Cutting planes from counting electrons and coupling spins: 7 electrons in 6 orbitals of CoF(CO)₂⁺

CoF(CO)₂⁺, trigonal planar at the metal. It lies in the yz plane. Bond lengths in Å: C5–O6 1.15. We keep 7 electrons in 6 atom-centred combinations of ROHF/def2-SVP orbitals of the doublet, and freeze the other 56. They are 1 = dxz(Co), 2 = dxy(Co), 3 = px(C5), 4 = px(O6), 5 = d(Co), 6 = dyz(Co).

H = Σ h_pq E_pq + ½ Σ (pq|rs)(E_pq E_rs − δ_qr E_ps), where E_pq = a_p†a_q + b_p†b_q, and a and b annihilate up and down electrons. Our bounds are for this finite model, defined by these rounded integrals, with h_pq = h_qp, (pq|rs) = (qp|rs) = (rs|pq) and all others zero. All energies are in millihartree.
h11 = −4888, h22 = −4840, h33 = −2463, h44 = −2369, h55 = −4840, h66 = −4522, h12 = −22, h13 = −8, h14 = 3, h23 = −22, h24 = 13, h34 = −154, h56 = 6
(11|11) = 967, (11|22) = 882, (11|33) = 278, (11|44) = 178, (11|55) = 906, (11|66) = 840, (22|22) = 944, (22|33) = 282, (22|44) = 179, (22|55) = 886, (22|66) = 831, (33|33) = 649, (33|44) = 392, (33|55) = 276, (33|66) = 283, (44|44) = 847, (44|55) = 178, (44|66) = 181, (55|55) = 940, (55|66) = 818, (66|66) = 859
(12|12) = 37, (13|13) = 1, (15|15) = 24, (16|16) = 34, (23|23) = 2, (25|25) = 29, (26|26) = 34, (34|34) = 7, (35|35) = 1, (36|36) = 3, (56|56) = 37
(11|12) = 5, (11|13) = 11, (11|14) = −3, (11|23) = 17, (11|24) = −5, (11|34) = −6, (22|12) = 5, (22|13) = 9, (22|14) = −2, (22|23) = 19, (22|24) = −6, (22|34) = −6, (33|12) = 6, (33|14) = 1, (33|23) = −3, (33|24) = 2, (33|34) = −1, (33|56) = −5, (44|12) = 2, (44|13) = 2, (44|14) = −2, (44|23) = 1, (44|24) = −2, (44|34) = −10, (44|56) = −2, (55|12) = 5, (55|13) = 10, (55|14) = −2, (55|23) = 17, (55|24) = −5, (55|34) = −6, (66|12) = 4, (66|13) = 9, (66|14) = −2, (66|23) = 16, (66|24) = −5, (66|34) = −6
(12|13) = 1, (12|56) = −17, (13|23) = 1, (15|26) = 8, (16|25) = 11, (16|36) = 1, (23|34) = 1, (25|35) = 1, (25|36) = 1, (26|36) = 1, (35|36) = −1

How far can a lower bound on the energy E of the lowest doublet be raised by linear inequalities that can be derived by hand, with no new matrix conditions? The variational 2-RDM (two-electron reduced density matrix) lower bound, or bootstrap, is a semidefinite program. Its unknowns are the one- and two-body moments (expectation values), and it minimizes ⟨H⟩ under conditions that the true state meets. The moments that it finds, the minimizer, need not be those of any state. They can be taken real, and averaged over spin rotations and the changes of orbitals' signs that leave H unchanged. For an open shell, averaging over rotations makes the program smaller but the bound weaker. We start with the sum rules ⟨N⟩ = 7, ⟨E_pq N⟩ = 7⟨E_pq⟩ and ⟨S²⟩ = ¾, and with ⟨O†O⟩ ≥ 0 for every O that removes two electrons (the P condition), adds two (Q) or moves one (G). At each step we try several further conditions, and keep the cheapest that gains at least nine tenths as much as the best.

For orbital 1, say, n1 = E11, m1 = 2 − n1, q1 = n1 − 1, S1 is its spin, and z1, s1 and d1 project on zero, single and double occupation. A configuration lists the number of electrons in each orbital. The upper bound comes from a truncated configuration-interaction (CI) trial state, here CI in the configurations 221110, 220210, 222010, 211210, 201112, 021112, 200212, 020212, 212110, 121210, 111121 and 122110, at −17858.661. Its main configurations, with their weights rounded down, are 221110 55.0%, 220210 37.5%, 222010 3.8%, 211210 0.73%, 201112 0.49%, 021112 0.48%. We build several such states with the help of full CI, which is affordable here, and pick one with a small error. Full CI also guides the search, by showing how much is left to gain. Numbers are computed in floating point unless they are called proved. Proved bounds are rounded outwards. Unproved energies and gains can be off by 1 in their last digit, as we round them so that they add up. Working uses the printed numbers, an expectation value given without working uses the unrounded moments, and a 0 may be a small number rounded.

Step 1. P, Q and G give −17867.653, which leaves a gap of 8.992. We show a few of the moments, rounded, in units of 10⁻⁴. We mostly pick ones that differ a lot from the trial state's, or that a test below depends on.
moment | meaning | trial state | minimizer
m1 | holes in dxz(Co) | 236 | 1190
n6 | electrons in dyz(Co) | 355 | 1620
q5n6 | excess electrons in d(Co) times electrons in dyz(Co) | 2 | 1265
S3·S5 | spin correlation of px(C5) and d(Co) | 15 | −194
S4·S5 | spin correlation of px(O6) and d(Co) | −22 | −432
E65² | a pair from d(Co) to dyz(Co) | 0 | −549
E51E62 | electrons from dxz(Co) to d(Co) and from dxy(Co) to dyz(Co) | −17 | −1132
Against the trial state, the minimizer changes the terms of H that move no electrons by +6.03. Among the others, it saves most on moving two electrons from dxz(Co) and dxy(Co) to d(Co) and dyz(Co) (−4.19), then a pair from dxy(Co) to dyz(Co) (−3.38), then a pair from dxz(Co) to dyz(Co) (−3.06).

To find the numbered tests, we scan thousands of simple inequalities at the minimizer, and pick a few that it breaks, favouring short ones with a large estimated gain.

(1) An orbital that is empty or doubly occupied acts as a spin ½ (Anderson's pseudospin), which adding a pair flips. W = ¼[(n5 − 1)(n6 − 1) − (E56² + E65²)] is a product of the pseudospins of d(Co) and dyz(Co). It is ¼ or −¾ if neither is singly occupied, and otherwise 0. So W ≤ ¼(1 − s5).
⟨¼(1 − s5) − W⟩ = ⟨¼ + ¼ q5 − ¼ s5 − ¼ q5n6 + ½ E65²⟩ = 2500 + ¼(626) − ¼(9357) − ¼(1265) + ½(−549) = −273.5, which is impossible. The trial state gives 0.6.

(2) An odd number of electrons in px(C5), px(O6) and d(Co) leaves a net spin. With Y = q3 + q4 + q5 and T = S3 + S4 + S5, Y + 2Tz is odd, so its square is at least 1, and averaging over rotations gives 3Y² + 4T² ≥ 3.
⟨Y²⟩ = ⟨3 − s3 − s4 − s5 + 2 q3q4 + 2 q3q5 + 2 q4q5⟩ = 30000 − 5802 − 5734 − 9357 + 2(−4137) + 2(−172) + 2(129) = 747
⟨T²⟩ = ⟨¾ s3 + ¾ s4 + ¾ s5 + 2 S3·S4 + 2 S3·S5 + 2 S4·S5⟩ = ¾(5802) + ¾(5734) + ¾(9357) + 2(−4205) + 2(−194) + 2(−432) ≈ 6008
⟨3Y² + 4T² − 3⟩ = 3(747) + 4(6008) − 30000 = −3727, which is impossible. The trial state gives 958. Mixing in 3727/4685 ≈ 80% of the trial state would repair it, so alone it can close at most that much of the gap.

(3) Let F be the part of H on dxz(Co), d(Co) and dyz(Co), with the mean field of electrons outside (2 in orbital 2, 1 in orbital 3, 1 in orbital 4), which makes h11 = −2705.5, h55 = −2643.5, h66 = −2431.5, h15 = 0, h16 = 0 and h56 = −0.5.
Diagonalizing it for each number of electrons and spin that can occur there, and rounding down to eighths, shows that F is at least: (0, 0) 0, (1, ½) −2705.5, (2, 0) −4451.125, (2, 1) −4467.125, (3, ½) −5304.125, (3, 3/2) −5311.5, (4, 0) −5238.5, (4, 1) −5304, (5, ½) −4424.5, (6, 0) −2729.
With X = n1 + n5 + n6 − 3 and T = S1 + S5 + S6, it follows that F ≥ L = −5301 − 418 X + 425 X² − 5 T². This is a subsystem constraint.
As plain numbers, the minimizer has ⟨F⟩ = −5278.31, ⟨X⟩ = 0.1056, ⟨X²⟩ = 0.1732 and ⟨T²⟩ = 0.8344, so ⟨F − L⟩ = −5278.31 + 5301 + 418(0.1056) − 425(0.1732) + 5(0.8344) ≈ −2.61, which is impossible. The trial state gives 1.56. So alone it can close at most 2.61/4.17 ≈ 63% of the gap.

A triangle inequality says that the probabilities of an occupation pattern on three spin orbitals and of its opposite have a nonnegative sum.
A condition's cost is its number of Lagrange multipliers: one for an equation or inequality, and r(r + 1)/2 for each spin block with r rows, which makes 2034 for P, Q and G. Its gain is the rise in the bound when we add it and solve again.
condition | cost | gain
(1) alone | 1 | 0.756
(2) alone | 1 | 0.762
(3) alone | 1 | 0.462
(2) for every choice of orbitals | 20 | 0.863
(1) for every choice of orbitals | 30 | 0.756
all triangle inequalities | 440 | 1.260
We keep all triangle inequalities, and the gap falls to 7.732.

Step 2.
moment | meaning | trial state | minimizer
d6 | dyz(Co) doubly occupied | 176 | 521
s5 | d(Co) singly occupied | 9998 | 9270
m1m2 | holes in dxz(Co) times holes in dxy(Co) | 2 | 978
E65² | a pair from d(Co) to dyz(Co) | 0 | −593
E61E52 | electrons from dxz(Co) to dyz(Co) and from dxy(Co) to d(Co) | −128 | −1336

(4) The spin of dxy(Co) can couple to dyz(Co) only while that holds one electron, and S2·S6 is −¾ in a singlet and ¼ in a triplet. So S2·S6 ≤ ¼ s6.
⟨¼ s6 − S2·S6⟩ = ¼(85) − 58 ≈ −37, which is impossible. The trial state gives 0.

(5) Let F be the part of H on d(Co) and dyz(Co), with the mean field of electrons outside (2 in orbital 1, 2 in orbital 2, 1 in orbital 3, 1 in orbital 4), which makes h55 = −855.5, h66 = −785.5 and h56 = −0.5.
Diagonalizing it for each number of electrons and spin that can occur there shows that F is at least: (0, 0) 0, (1, ½) −855.625, (2, 0) −788.875, (2, 1) −860, (3, ½) 31.375, (4, 0) 1715.
With X = n5 + n6 − 1 and T = S5 + S6, it follows that F ≥ L = −827.875 − 365 X + 404 X² − 37 T².
As plain numbers, the minimizer has ⟨F⟩ = −734.66, ⟨X⟩ = 0.1837, ⟨X²⟩ = 0.4643 and ⟨T²⟩ = 0.7006, so ⟨F − L⟩ = −734.66 + 827.875 + 365(0.1837) − 404(0.4643) + 37(0.7006) ≈ −1.39, which is impossible. The trial state gives 0.15.

(6) W = ¼[(n1 − 1)(n2 − 1) + (E12² + E21²)] is a product of the pseudospins of dxz(Co) and dxy(Co). It is ¼ or −¾ if neither is singly occupied, and otherwise 0. So W ≤ ¼(1 − s1).
⟨¼(1 − s1) − W⟩ = ⟨¼ m2 + ½ z1 − ¼ m1m2 − ½ E21²⟩ = ¼(1040) + ½(208) − ¼(978) − ½(379) = −70, which is impossible. The trial state gives 28.2. So alone it can close at most 70/98.2 ≈ 71% of the gap.

condition | cost | gain
(4) alone | 1 | 0.026
(5) alone | 1 | 0.376
(6) alone | 1 | 0.122
(2) alone | 1 | 0.000
(4), (5) and (6) | 3 | 0.461
(2) for every choice of orbitals | 20 | 0.000
(4) for every choice of orbitals | 30 | 0.026
(6) for every choice of orbitals | 30 | 0.164
The last addition has cut the gain of (2) from 0.762 to 0.000. We keep (4), (5) and (6), and the gap falls to 7.271.

Step 3.
moment | meaning | trial state | minimizer
q3 | excess electrons in px(C5) | −3383 | −3313
s5 | d(Co) singly occupied | 9998 | 9486
m1m2 | holes in dxz(Co) times holes in dxy(Co) | 2 | 767
S4·S5 | spin correlation of px(O6) and d(Co) | −22 | −175
E61E52 | electrons from dxz(Co) to dyz(Co) and from dxy(Co) to d(Co) | −128 | −1226

(7) Let T = S3 + S4, the spin of px(C5) and px(O6), and R = S − T. They must couple to spin ½, so T·S = ½(S² + T² − R²) is 0 if T² = 0, and otherwise has these ranges: T² = ¾, −¼ to ¾; T² = 2, −½ to 1. So T² + 3 T·S ≥ 0.
⟨T²⟩ = ⟨¾ s3 + ¾ s4 + 2 S3·S4⟩ = ¾(5766) + ¾(5689) + 2(−4198) ≈ 195
⟨T·R⟩ = ⟨S1·S3 + S2·S3 + S3·S5 + S3·S6 + S1·S4 + S2·S4 + S4·S5 + S4·S6⟩ = −70 + (−89) + 5 + 7 + 7 + (−36) + (−175) + (−31) = −382
With T·S = T² + T·R, ⟨T² + 3 T·S⟩ = ⟨4 T² + 3 T·R⟩ = 4(195) + 3(−382) = −366, which is impossible. The trial state gives 106. So alone it can close at most 366/472 ≈ 78% of the gap.

(8) W = ¼[(n1 − 1)(n2 − 1) + (E12² + E21²)] is a product of the pseudospins of dxz(Co) and dxy(Co). It is ¼ or −¾ if neither is singly occupied, and otherwise 0. So W ≤ ¼(1 − s2).
⟨¼(1 − s2) − W⟩ = ⟨¼ m1 + ½ z2 − ¼ m1m2 − ½ E21²⟩ = ¼(849) + ½(231) − ¼(767) − ½(325) = −26.5, which is impossible. The trial state gives 14.2. So alone it can close at most 26.5/40.7 ≈ 65% of the gap.

(9) X = q3 + q4, the electrons in px(C5) and px(O6) less 2, takes integer values, so X² ≥ X.
⟨X⟩ = ⟨q3 + q4⟩ = −3313 + 3526 = 213
⟨X²⟩ = ⟨2 − s3 − s4 + 2 q3q4⟩ = 20000 − 5766 − 5689 + 2(−4174) = 197
⟨½X(X − 1)⟩ = ½(197) − ½(213) = −8, which is impossible. The trial state gives 0.

condition | cost | gain
(7) alone | 1 | 0.221
(8) alone | 1 | 0.034
(9) alone | 1 | 0.040
(2) alone | 1 | 0.000
(7) for every choice of orbitals | 15 | 0.221
(9) for every choice of orbitals | 15 | 0.040
(2) for every choice of orbitals | 20 | 0.000
(8) for every choice of orbitals | 30 | 0.034
We keep (7) alone, and the gap falls to 7.050.

Step 4.
moment | meaning | trial state | minimizer
q5 | excess electrons in d(Co) | 2 | 504
s5 | d(Co) singly occupied | 9998 | 9459
m1q5 | holes in dxz(Co) times excess electrons in d(Co) | 2 | 694
E61² | a pair from dxz(Co) to dyz(Co) | −1806 | −2758
E61E52 | electrons from dxz(Co) to dyz(Co) and from dxy(Co) to d(Co) | −128 | −1224
Against the trial state, the minimizer changes the terms of H that move no electrons by +7.12. Among the others, it saves most on moving two electrons from dxz(Co) and dxy(Co) to d(Co) and dyz(Co) (−3.71), then a pair from dxy(Co) to dyz(Co) (−3.31), then a pair from dxz(Co) to dyz(Co) (−3.24).

(10) Let F be the part of H on dxz(Co), d(Co) and dyz(Co), with the mean field of electrons outside (2 in orbital 2, 1 in orbital 3, 1 in orbital 4), which makes h11 = −2705.5, h55 = −2643.5, h66 = −2431.5, h15 = 0, h16 = 0 and h56 = −0.5.
Diagonalizing it for each number of electrons and spin that can occur there shows that F is at least: (0, 0) 0, (1, ½) −2705.5, (2, 0) −4451.125, (2, 1) −4467.125, (3, ½) −5304.125, (3, 3/2) −5311.5, (4, 0) −5238.5, (4, 1) −5304, (5, ½) −4424.5, (6, 0) −2729.
With X = n1 + n5 + n6 − 3 and T = S1 + S5 + S6, it follows that F ≥ L = −5271.125 − 375 X + 407 X² − 44 T².
As plain numbers, the minimizer has ⟨F⟩ = −5278.61, ⟨X⟩ = 0.0652, ⟨X²⟩ = 0.1257 and ⟨T²⟩ = 0.7448, so ⟨F − L⟩ = −5278.61 + 5271.125 + 375(0.0652) − 407(0.1257) + 44(0.7448) ≈ −1.42, which is impossible. The trial state gives 1.33. So alone it can close at most 1.42/2.75 ≈ 52% of the gap.

condition | cost | gain
(10) alone | 1 | 0.158
(9) alone | 1 | 0.082
(9) for every choice of orbitals | 15 | 0.082
We keep (10) alone, and the gap falls to 6.892.

One more scan finds no promising inequality that differs much from the earlier tests, so we stop.

Erdahl's T1 condition is ⟨O†O + OO†⟩ ≥ 0 for any sum O of products of three annihilators. The three-body terms cancel. T2 is like T1, but for products of a creator followed by two annihilators. T2′ extends T2 by letting each of its two squares add its own single annihilators, on any of the same orbitals, to O.
These four additions cost 445, and close 23% of the gap. Leaving out each addition in turn would lose 0.099, 0.159, 0.323 and 0.158. For comparison, P, Q and G would leave 3.078 with all of T1 at a cost of 2695, or 1.884 with all of T2′ at a cost of 30201. On top of all of T2′, our inequalities would add next to nothing.

For the member of the multiplet with Sz = S, which S₊ annihilates, instead of the average over rotations, P, Q and G alone would cost 5772 and leave an energy gap of 4.289.

For the conditions that we kept, the Lagrange multipliers write H as a constant plus terms with nonnegative expectation values (a sum-of-squares certificate, too long to print). Rounding them and the trial state, checking in exact arithmetic and rounding the result outwards proves −17865.553 ≤ E ≤ −17858.660.
Evaluating the certificate in the trial state shows where the remaining gap is, rounded so as to add up: 0.717 in P, 2.803 in Q, 2.826 in G, 0.001 in all triangle inequalities, 0.097 in (4), (5) and (6), 0.135 in (7) and 0.313 in (10). Full CI gives −17860.399, so 1.738 of the gap is the trial state's own error.